XY network of five spins with a mode that reaches two spins

With Pauli matrices X, Y, Z, and no cut-off on the quanta, whose energy is the unit,
H = h + a†a + gV(a + a†), g = 0.5,
h = X₁ + X₂ + X₃ + X₄ + X₅ + X₁X₂ + Y₁Y₂ + X₂X₃ + Y₂Y₃ + X₂X₄ + Y₂Y₄ + X₂X₅ + Y₂Y₅ + X₃X₄ + Y₃Y₄ + X₃X₅ + Y₃Y₅ + X₄X₅ + Y₄Y₅,
V = Z₃ + Z₅.
Enclose the lowest energy E.

Bounds are rounded outwards (lower ones down, upper ones up). Gaps come from the printed numbers.

h has the lowest level −5.783. With |A|² = A†A, dropping |a + gV|² leaves h − 0.25V² ≥ −6.472, where
V² = 2 + 2Z₃Z₅.
The bound ignores the commutators
C = [h, V] = −2i(Y₃ + Y₅) − 2i(X₂Y₃ − Y₂X₃ + X₂Y₅ − Y₂X₅ − X₃Y₄ + Y₃X₄ + X₄Y₅ − Y₄X₅),
D = [V, C] = −4(X₃ + X₅) − 4(X₂X₃ + Y₂Y₃ + X₂X₅ + Y₂Y₅ + X₃X₄ + Y₃Y₄ + X₄X₅ + Y₄Y₅),
C†C = 40 + 16(X₂ + X₄) − 8(Z₂Z₃ + Z₂Z₅ + Z₃Z₄ + Z₄Z₅) + 16(X₂X₄ + Y₂Y₄ + X₃X₅) + 24Y₃Y₅ + 16(X₂Y₃Y₅ + Y₃X₄Y₅) − 8(Y₂X₃Y₅ + Y₂Y₃X₅ + X₃Y₄Y₅ + Y₃Y₄X₅) − 8(X₂X₃Y₄Y₅ + X₂Y₃Y₄X₅ + Y₂X₃X₄Y₅ + Y₂Y₃X₄X₅) + 16(X₂Y₃X₄Y₅ + Y₂X₃Y₄X₅).

Eigenstates have ⟨[H, Va]⟩ = ⟨(C − V)a − gV²⟩ = 0. Adding cg times this and its adjoint turns the square into |a + g(1 − c)V − gcC|², and leaves h − g²[(1 + c²)V² − c(1 − c)D + c²C†C]. Its lowest level, a lower bound on E for any c, is at least −6.263 at c = 0.05, −6.150 at 0.1, −6.131 at 0.15, −6.211 at 0.2 and −6.408 at 0.25 (near the best of eleven values tried, 20 ms in all). For c = 0.15 the operator is
h − 0.255625V² + 0.031875D − 0.005625C†C = −0.73625 + X₁ + 0.91(X₂ + X₄) + 0.8725(X₃ + X₅) + X₁X₂ + Y₁Y₂ + 0.8725(X₂X₃ + Y₂Y₃ + X₂X₅ + Y₂Y₅ + X₃X₄ + Y₃Y₄ + X₄X₅ + Y₄Y₅) + 0.045(Z₂Z₃ + Z₂Z₅ + Z₃Z₄ + Z₄Z₅) + 0.91(X₂X₄ + Y₂Y₄ + X₃X₅) + 0.865Y₃Y₅ − 0.51125Z₃Z₅ − 0.09(X₂Y₃Y₅ + Y₃X₄Y₅) + 0.045(Y₂X₃Y₅ + Y₂Y₃X₅ + X₃Y₄Y₅ + Y₃Y₄X₅) + 0.045(X₂X₃Y₄Y₅ + X₂Y₃Y₄X₅ + Y₂X₃X₄Y₅ + Y₂Y₃X₄X₅) − 0.09(X₂Y₃X₄Y₅ + Y₂X₃Y₄X₅).

The adiabatic bound works with the coordinate q = (a + a†)/2 instead. The zero-point energy of an oscillator of frequency κ gives a†a ≥ (1 − κ²)q² − (1 − κ)/2, and what is left can be minimized at each q. The lowest level of h + qV is concave in q, so it lies above its chords, and its slope is at most 2 in size. At q = 0, ±0.2, …, ±1.2 it is at least −5.783, −5.828, −5.955, −6.152, −6.399, −6.682, −6.991. With κ = 0.4 the worst piece is −5.411 − 1.235q + 0.84q² − 0.3, at q ≈ 0.735, so E ≥ −6.165. A finer and wider grid gives −6.162 at κ = 0.4, and a coherent state at q = 0.45 gives E ≤ −5.795.

Ritz gives −5.948 with 1 quantum, −5.988 with 2, −6.00250 with 4 and −6.0030556 with 8. From below, E ≥ x if every 32×32 pivot Fₙ = h + n − x − (n + 1)g²VFₙ₊₁⁻¹V is positive, where a completed square shows Fₙ ≥ n/2 for large n. With that and Ritz at 18 quanta, E is in [−6.0030558, −6.0030557] (80 ms). Relative to the shift from h's level (≈ 0.220) the gaps are 213% (square), 58% (commutator) and 72% (adiabatic).

uncertified means | h | V² | D | C†C
lowest level at c = 0 | −5.76 | 2.85 | 20.87 | 51.37
at c = 0.15 | −5.72 | 2.91 | 19.29 | 49.80
Ritz state, with ⟨a†a⟩ ≈ 0.19 | −5.59 | 2.90 | 18.75 | 52.87

As g varies, with the lower bounds on the left:
g | square | commutator (c) | adiabatic (κ) | E | coherent state
0.125 | −5.825 | −5.802 (0.15) | −5.803 (0.96) | [−5.794, −5.793] | −5.782
0.25 | −5.951 | −5.861 (0.15) | −5.858 (0.85) | [−5.827, −5.826] | −5.782
0.375 | −6.165 | −5.966 (0.15) | −5.966 (0.65) | [−5.891, −5.890] | −5.782
0.5 | −6.472 | −6.131 (0.15) | −6.162 (0.4) | [−6.004, −6.003] | −5.795
0.75 | −7.395 | −6.807 (0.1) | −7.053 (0.15) | [−6.645, −6.644] | −6.584
1 | −8.788 | −8.243 (0.1) | −8.618 (0.05) | [−8.150, −8.149] | −8.132